Four estimates tested against bounds for two electrons on a square antiprism

The bonds ⟨ij⟩ are 1–2, 1–3, 1–7, 1–8, 2–3, 2–4, 2–8, 3–4, 3–5, 4–5, 4–6, 5–6, 5–7, 6–7, 6–8, 7–8. An up and a down electron hop with amplitude −t, and have energy U on the same site and V on bonded sites. On which side of the lowest eigenvalue E₀ do the usual estimates from three moments of a state φ fall?
  (a) t = 1; U = 3; V = 2; φ is built from a configuration of lowest energy
  (b) t = 1; U = 2; V = −2; φ is spread over all configurations
  (c) t = 1; U = −4; V = 1; φ is built from a configuration of lowest energy

Bounds are rounded outwards (lower ones down, upper ones up), while estimates and Ritz values are rounded to the nearest. Percentages come from the rounded numbers as printed.

(a) Let ψ depend on the particles' sites, in the order named. No off-diagonal element is positive, so by Perron–Frobenius some ground state is nonnegative and has every symmetry. Up to the site permutations (1 2 3 4 5 6 7 8) and (1 3)(4 8)(5 7), and exchanging the electrons, the amplitudes (with their weights) are ψ₁ on [1,1] (8), ψ₂ on [1,2] (16), ψ₃ on [1,3] (16), ψ₄ on [1,4] (16), ψ₅ on [1,5] (8). The weight w counts the configurations that share an amplitude. H is symmetric for the squared norm Σ wψ², and ⟨H⟩ = Σ wψ(Hψ)/Σ wψ². On the amplitudes, H acts as
  (Hψ)₁ = 3ψ₁ − 4ψ₂ − 4ψ₃
  (Hψ)₂ = −2ψ₁ − 2ψ₃ − 2ψ₄
  (Hψ)₃ = −2ψ₁ − 2ψ₂ + 2ψ₃ − 2ψ₄ − 2ψ₅
  (Hψ)₄ = −2ψ₂ − 2ψ₃ − 2ψ₄ − 2ψ₅
  (Hψ)₅ = −4ψ₃ − 4ψ₄

φ = (0, 0, 0, 1, 0) has Hφ = (0, −2, −2, −2, −4) and H²φ = (16, 8, 12, 20, 16). Its means of H, H² and H³ are −32/16, 320/16, −1792/16, so its energy is η = −2, with variance σ² = 16 and third central moment κ = −8. In the span of φ and Hφ, the Ritz values are η + y ± √(y² + σ²) with y = κ/(2σ²), here −9/4 ± √(1/16 + 16) ≈ −6.258, 1.758, and φ's squared overlap with the lower state is p = [1 + y/√(y² + σ²)]/2 ≈ 0.469.

For any positive ψ, the lowest level is a weighted average of the entry-by-entry ratios Hψ/ψ, as the overlap of ψ with that nonnegative ground state shows. So the least ratio is a lower bound (Barta), while ⟨H⟩ is an upper bound. ψ = (29, 34, 37, 50, 51) gives Hψ = (−197, −232, −254, −344, −348), with ratios of about −6.79, −6.82, −6.86, −6.88, −6.82. The least gives E₀ ≥ −6.88, and ⟨H⟩ = (−45704 − 126208 − 150368 − 275200 − 141984)/(6728 + 18496 + 21904 + 40000 + 20808) ≤ −6.8509.

Hence −6.88 ≤ E₀ ≤ −6.8509, a gap of 0.42% of the trial energy's depth below the best unsymmetrized configuration (at 0). Numerically (uncertified) E₀ ≈ −6.8510, so the lower bound has over 99% of the slack.

Set against that enclosure, the estimates from φ (with the Ritz values and p unrounded) are
  Weinstein, η − σ: −6.000, above E₀
  Temple, η − σ²/(β − η) with the upper Ritz value for β: −6.258, above E₀
  Davidson, which multiplies the lower Ritz value's gain on η by 2 − p: −8.520, below E₀
  connected moments, η − σ⁴/κ: 30.000, above E₀
Temple's formula has returned the lower Ritz value, an upper bound: it needs a β that is at most the second level. Weinstein's interval η ± σ always holds some level, but here not the lowest.

(b) Now
  (Hψ)₁ = 2ψ₁ − 4ψ₂ − 4ψ₃
  (Hψ)₂ = −2ψ₁ − 4ψ₂ − 2ψ₃ − 2ψ₄
  (Hψ)₃ = −2ψ₁ − 2ψ₂ − 2ψ₃ − 2ψ₄ − 2ψ₅
  (Hψ)₄ = −2ψ₂ − 2ψ₃ − 2ψ₄ − 2ψ₅
  (Hψ)₅ = −4ψ₃ − 4ψ₄

φ = (1, 1, 1, 1, 1) has Hφ = (−6, −10, −10, −8, −8) and H²φ = (68, 88, 84, 72, 72). Its means of H, H² and H³ are −560/64, 5024/64, −44608/64, so η = −35/4, with σ² = 31/16 and κ = 761/32. The Ritz values are −81/31 ± √(579121/15376 + 31/16) ≈ −8.906, 3.680, and p ≈ 0.988.

ψ = (31, 43, 41, 34, 34) gives Hψ = (−274, −384, −366, −304, −300), with ratios of about −8.84, −8.93, −8.93, −8.94, −8.82. The least gives E₀ ≥ −152/17 ≥ −8.9412, and ⟨H⟩ = (−67952 − 264192 − 240096 − 165376 − 81600)/(7688 + 29584 + 26896 + 18496 + 9248) ≤ −8.9130.

Hence −8.9412 ≤ E₀ ≤ −8.9130, a gap of 0.41% of the trial energy's depth below the best unsymmetrized configuration (at −2). Numerically E₀ ≈ −8.9132, so the lower bound has over 99% of the slack.

Set against that enclosure, the estimates from φ (with the Ritz values and p unrounded) are
  Weinstein: −10.142, below E₀
  Temple: −8.906, above E₀
  Davidson: −8.908, above E₀
  connected moments: −8.908, above E₀

(c) Now
  (Hψ)₁ = −4ψ₁ − 4ψ₂ − 4ψ₃
  (Hψ)₂ = −2ψ₁ − ψ₂ − 2ψ₃ − 2ψ₄
  (Hψ)₃ = −2ψ₁ − 2ψ₂ + ψ₃ − 2ψ₄ − 2ψ₅
  (Hψ)₄ = −2ψ₂ − 2ψ₃ − 2ψ₄ − 2ψ₅
  (Hψ)₅ = −4ψ₃ − 4ψ₄

φ = (1, 0, 0, 0, 0) has Hφ = (−4, −2, −2, 0, 0) and H²φ = (32, 14, 10, 8, 8). Its means of H, H² and H³ are −32/8, 256/8, −1792/8, so η = −4, with σ² = 16 and κ = 32. The Ritz values are −3 ± √(1 + 16) ≈ −7.123, 1.123, and p ≈ 0.621.

ψ = (38, 21, 21, 19, 19) gives Hψ = (−320, −177, −173, −160, −160), with ratios of about −8.42, −8.43, −8.24, −8.42, −8.42. The least gives E₀ ≥ −59/7 ≥ −8.4286, and ⟨H⟩ = (−97280 − 59472 − 58128 − 48640 − 24320)/(11552 + 7056 + 7056 + 5776 + 2888) = −5140/613 ≤ −8.3849.

Hence −8.4286 ≤ E₀ ≤ −8.3849, a gap of 1.0% of the trial energy's depth below the best unsymmetrized configuration (at −4). Numerically E₀ ≈ −8.3855, so the lower bound has 99% of the slack.

Set against that enclosure, the estimates from φ (with the Ritz values and p unrounded) are
  Weinstein: −8.000, above E₀
  Temple: −7.123, above E₀
  Davidson: −8.306, above E₀
  connected moments: −12.000, below E₀